Anticommutation bounds for the Kitaev model in a field on a 16-site fragment of the honeycomb lattice

With Pauli matrices X, Y, Z on 16 sites, H is the sum of
−XᵢXⱼ on i–j = 1–2, 4–7, 6–8, 9–11, 10–12, 13–14, 15–16
−2YᵢYⱼ on i–j = 1–3, 2–4, 6–7, 8–10, 11–13
−ZᵢZⱼ on i–j = 3–6, 4–5, 7–9, 10–11, 12–15, 13–16
−Zᵢ on every site
Bound its lowest eigenvalue E₀.

Bounds, including those on the stars' eigenvalues, are rounded outwards (lower ones down, upper ones up). Percentages come from the printed bounds.

The 34 terms alone give E₀ ≥ −29×1 − 5×2 = −39. If strings P anticommute in pairs, (Σ cP)² = Σ c². Split H into such groups, and add up their minima:
  −X₁X₂ − 2Y₁Y₃ − Z₁ ≥ −√6
  −X₄X₇ − 2Y₂Y₄ − Z₄ ≥ −√6
  −X₆X₈ − 2Y₆Y₇ − Z₆ ≥ −√6
  −X₉X₁₁ − 2Y₁₁Y₁₃ − Z₁₀Z₁₁ ≥ −√6
  −X₁₀X₁₂ − 2Y₈Y₁₀ − Z₁₀ ≥ −√6
  −X₁₃X₁₄ − Z₁₄ ≥ −√2
  −X₁₅X₁₆ − Z₁₅ ≥ −√2
  the 15 terms left, one by one, ≥ −15
So E₀ ≥ −5×√6 − 2×√2 − 15×1 ≥ −30.076.

Halving some terms between two groups does better:
  −0.5X₁X₂ − Y₁Y₃ − Z₁ ≥ −1.5
  −0.5X₁X₂ − Y₂Y₄ − Z₂ ≥ −1.5
  −0.5X₄X₇ − Y₂Y₄ − Z₄Z₅ ≥ −1.5
  −0.5X₄X₇ − Z₄ ≥ −√1.25
  −0.5X₆X₈ − Y₆Y₇ − Z₃Z₆ ≥ −1.5
  −0.5X₆X₈ − Y₆Y₇ − Z₆ ≥ −1.5
  −0.5X₉X₁₁ − Y₁₁Y₁₃ − Z₁₁ ≥ −1.5
  −0.5X₉X₁₁ − Z₉ ≥ −√1.25
  −0.5X₁₀X₁₂ − Y₈Y₁₀ − Z₁₀Z₁₁ ≥ −1.5
  −0.5X₁₀X₁₂ − Y₈Y₁₀ − Z₁₀ ≥ −1.5
  −0.5X₁₃X₁₄ − Y₁₁Y₁₃ − Z₁₃ ≥ −1.5
  −0.5X₁₃X₁₄ − Z₁₄ ≥ −√1.25
  −0.5X₁₅X₁₆ − Z₁₃Z₁₆ ≥ −√1.25
  −0.5X₁₅X₁₆ − Z₁₅ ≥ −√1.25
  −Y₁Y₃ − Z₃ ≥ −√2
  the 7 terms left, one by one, ≥ −7
So E₀ ≥ −9×1.5 − 5×√1.25 − √2 − 7×1 ≥ −27.505.

Or split H into stars, each with the field on a site and half of each of its bonds. Their lowest eigenvalues are at least −1.5 for {1,2,5,8}, −1.803 for {3}, −1.871 for {4,6,7,10,11,13}, −1.582 for {9,12,15,16} and −1.119 for {14}, so E₀ ≥ −26.476.

From above, take a stabilizer state with Z₁ = Z₂ = Z₃ = Z₄ = Z₅ = Z₆ = Z₇ = Z₈ = Z₉ = Z₁₀ = Z₁₁ = Z₁₂ = Z₁₃ = Z₁₄ = Z₁₅ = Z₁₆ = +1. Then Z₃Z₆ = Z₃·Z₆ = +1, Z₄Z₅ = Z₄·Z₅ = +1, Z₇Z₉ = Z₇·Z₉ = +1, Z₁₀Z₁₁ = Z₁₀·Z₁₁ = +1, Z₁₂Z₁₅ = Z₁₂·Z₁₅ = +1 and Z₁₃Z₁₆ = Z₁₃·Z₁₆ = +1. The other 12 terms average 0, as each anticommutes with one of these (X₁X₂ with Z₁, X₄X₇ with Z₄, X₆X₈ with Z₆, X₉X₁₁ with Z₉, X₁₀X₁₂ with Z₁₀, X₁₃X₁₄ with Z₁₃, X₁₅X₁₆ with Z₁₅, Y₁Y₃ with Z₁, …). So E₀ ≤ −22×1 = −22.

A Lanczos vector on 65,536 states certifies E₀ ≤ −25.69576. Relative to that upper bound, the groups are 7.0% off, the stars 3.0% and the stabilizer state 14%. A moment bound minimizes ⟨H⟩ requiring only ⟨O†O⟩ ≥ 0, for O in the span of 1 and:
  the 48 single Paulis (222 moments after symmetry): E₀ ≥ −27.578, 7.3% off
  the 34 terms, knowing only which anticommute (Lovász): E₀ ≥ −26.172, 1.9% off
  the terms, with their true products (527 moments, 0.1 s): E₀ ≥ −25.879, 0.71% off
  + all strings on a site or bond (2471 moments, 5 s): E₀ ≥ −25.7037, 0.031% off
  + products of touching terms (3202 moments, 9 s): E₀ ≥ −25.6983, 0.0099% off

Uncertified means of each type of term:
term | Lovász | last relaxation | a ground state
XX | 0.312 | 0.251 | 0.250
YY | 0.533 | 0.501 | 0.500
ZZ | 0.836 | 0.811 | 0.812
Z | 0.852 | 0.879 | 0.879